Cutting a C₁₆H₁₂ dianion with three hexagons into fragments: lower bounds in the Hubbard model

The neutral parent is C₁₆H₁₂, with the SMILES C=C1C=CC=C2C=C3C(=C)C=CC=C3C=C12. Its 16 carbons, numbered in that order, have one π orbital each, and the 18 bonds are 1–2–…–10, 11–12–13–14–15–16, 2–16, 6–16, 8–14 and 9–11. The Hamiltonian is H = −t Σ hᵢⱼ + U Σ nᵢ↑nᵢ↓, where hᵢⱼ = Σσ (c†ᵢσ cⱼσ + h.c.) hops along a bond. Here t = 1 and U = 2, so energies are in units of t.

We bound E₀, the lowest energy of this finite lattice model with 18 π electrons, using interacting pieces of at most six atoms.

Bounds are rounded outwards (lower ones down, upper ones up, after a tiny safety margin that can shift even round values), unless marked “about”. Gaps and percentages come from the printed numbers.

From above, the best determinant found, which breaks spin symmetry with |n↑ − n↓| up to 0.27, gives −10.743 and a matrix-product state of bond dimension 200 gives E₀ ≤ −11.719, with a hopping energy of −20.0. For a lower bound, put xᵢ = nᵢ − 1 and qᵢ = xᵢ²/2. Since Σxᵢ = 2, the on-site terms equal 2Σqᵢ + 2, and any multiple μ(Σxᵢ − 2) can be subtracted. If H is cut into pieces, E₀ is at least the sum of their lowest eigenvalues, each taken over all electron numbers N and spins S (Anderson's bound).

Start with the bonds. Each term is shared equally among those of the 18 pieces that contain it. Here μ = 2.4, which leaves a constant of 6.8. Like pieces share a row.

piece | how many | N, S | energy ≥
−h₁₂ + 2q₁ + (2/3)q₂ − 2.4x₁ − 0.8x₂ | 2 | 3, 1/2 | −2.037
−h₂₃ + (2/3)q₂ + q₃ − 0.8x₂ − 1.2x₃ | 8 | 2, 0 | −1.653
−h₂,₁₆ + (2/3)(q₂ + q₁₆) − 0.8(x₂ + x₁₆) | 4 | 2, 0 | −1.695
−h₃₄ + q₃ + q₄ − 1.2(x₃ + x₄) | 4 | 3, 1/2 | −1.701

So E₀ ≥ 6.8 − 2×2.037 − 8×1.653 − 4×1.695 − 4×1.701 = −24.082. The pieces' ground states disagree: ⟨q₂⟩ is 0.144 in {1, 2} but 0.209 in {2, 16} (the symmetry-averaged trial state has 0.201). Moving a little of a term to the piece where it contributes the higher energy raises the sum.

The next table tunes the shares, then adds a free-electron piece that spans the whole graph (its minimum is −Σ|one-electron levels|), and then lets overlapping pieces trade terms Sᵢ·Sⱼ, xᵢxⱼ and longer hops that cancel in the sum. Each entry has its own tuned μ. A piece that lies inside a larger one is dropped. A linking piece is a bond that those rings miss, with its neighbours if that makes at most six.

pieces | how many | atoms in each | equal | tuned | free piece | trades | gap/hopping energy | seconds
bonds | 18 | 2 | −23.59 | −23.30 | −15.38 | −15.38 | 18% | 1.6
stars (an atom and its neighbours) | 14 | 3–4 | −14.81 | −13.63 | −13.38 | −13.15 | 7.2% | 2.3
connected triples | 26 | 3 | −16.92 | −16.28 | −14.24 | −13.84 | 11% | 4.2
hexagons with linking pieces | 5 | 4–6 | −14.15 | −13.50 | −13.08 | −12.80 | 5.4% | 7.9
connected sets of four | 42 | 4 | −16.65 | −13.39 | −13.25 | −12.88 | 5.8% | 19
bonds with all their neighbours | 16 | 4–6 | −14.83 | −13.11 | −13.02 | −12.43 | 3.6% | 20

For the bonds with all their neighbours, the three steps remove 55%, 3% and 19% of the equal shares' gap. Without the free piece, the tuned bonds do worse than simply dropping U, which gives about −20.97.

Here is a whole certificate on the bonds with all their neighbours, with the shares from the column “free piece” rounded. Here μ = 0.68, which leaves a constant of 3.36. Copies are images under the twofold symmetry of H. A piece's slack is its mean in the symmetry-averaged trial state less its bound.

piece | copies | N, S | energy ≥ | slack
−0.42(h₁₂ + h₂₃) − 0.23h₂,₁₆ − 0.13h₃₄ + 0.88q₁ + 0.87q₂ + 0.69q₃ + 0.1(q₄ + q₁₆) − 0.28x₁ − 0.25x₂ − 0.23x₃ − 0.08x₄ | 2 | 6, 1 | −1.007 | 0.054
−0.51h₁₂ − 0.36h₂₃ − 0.55h₂,₁₆ − 0.25h₆,₁₆ − 0.37h₁₅,₁₆ + 1.12q₁ + 1.08q₂ + 0.33q₃ + 0.03q₆ + 0.47q₁₅ + 1.38q₁₆ − 0.4x₁ − 0.33x₂ − 0.04x₃ − 0.01x₆ − 0.1x₁₅ − 0.26x₁₆ | 2 | 8, 0 | −1.617 | 0.132
−0.08h₂₃ − 0.23h₃₄ − 0.15h₄₅ + 0.05q₂ + 0.44q₃ + 0.48q₄ + 0.19q₅ − 0.03x₂ − 0.13x₃ − 0.12x₄ − 0.07x₅ | 2 | 5, 1/2 | −0.421 | 0.039
−0.02h₂,₁₆ − 0.04(h₅₆ + h₆₇) − 0.06h₆,₁₆ − 0.05h₁₅,₁₆ + 0.04(q₅ + q₇) + 0.14q₆ + 0.06q₁₅ + 0.16q₁₆ − 0.01(x₅ + x₇ + x₁₅) − 0.03(x₆ + x₁₆) | 2 | 7, 1/2 | −0.166 | 0.024
−0.01(h₂,₁₆ + h₆,₁₆) − 0.02h₁₅,₁₆ + 0.05q₁₅ + 0.06q₁₆ − 0.01(x₁₅ + x₁₆) | 2 | tie, 3 to 5 electrons | −0.030 | 0.007
−0.48h₃₄ − 0.65h₄₅ − 0.23h₅₆ + 0.54q₃ + 1.42q₄ + 1.43q₅ + 0.19q₆ − 0.2x₃ − 0.37x₄ − 0.42x₅ − 0.11x₆ | 2 | 5, 1/2 | −1.227 | 0.115
0.01q₆ | 2 | 1, 1/2 | −0.001 | 0.003
−0.44h₅₆ − 0.62h₆₇ − 0.36h₆,₁₆ − 0.22h₇₈ + 0.34q₅ + 1.63q₆ + 1.38q₇ + 0.14q₈ + 0.16q₁₆ − 0.08x₅ − 0.33x₆ − 0.39x₇ − 0.14x₈ − 0.03x₁₆ | 2 | 6, 1 | −1.303 | 0.184
−0.07(h₁₂ + h₉,₁₀) − 0.14(h₂₃ + h₉,₁₁) − 0.19(h₂,₁₆ + h₈₉) − 0.16(h₃₄ + h₁₁,₁₂) − 0.2(h₄₅ + h₁₂,₁₃) − 0.29(h₅₆ + h₁₃,₁₄) − 0.34(h₆₇ + h₇₈ + h₁₄,₁₅ + h₁₅,₁₆) − 0.32(h₆,₁₆ + h₈,₁₄) − 0.07(x₂ + x₉) − 0.08(x₃ + x₁₁) − 0.11(x₄ + x₁₂) − 0.1(x₅ + x₁₃) − 0.2(x₆ + x₁₄) − 0.16(x₇ + x₁₅) − 0.21(x₈ + x₁₆) | 1 | free | −4.866 | 0.217

So E₀ ≥ 3.36 − 2×1.007 − 2×1.617 − 2×0.421 − 2×0.166 − 2×0.030 − 2×1.227 − 2×0.001 − 2×1.303 − 4.866 = −13.050. The slacks of all copies add up to 1.333, which is this certificate's gap up to rounding, and 28% of that lies in the piece on {5, 6, 7, 8, 16} and its image. The best entry in the table of all the cuts gives −12.43 ≤ E₀ ≤ −11.719.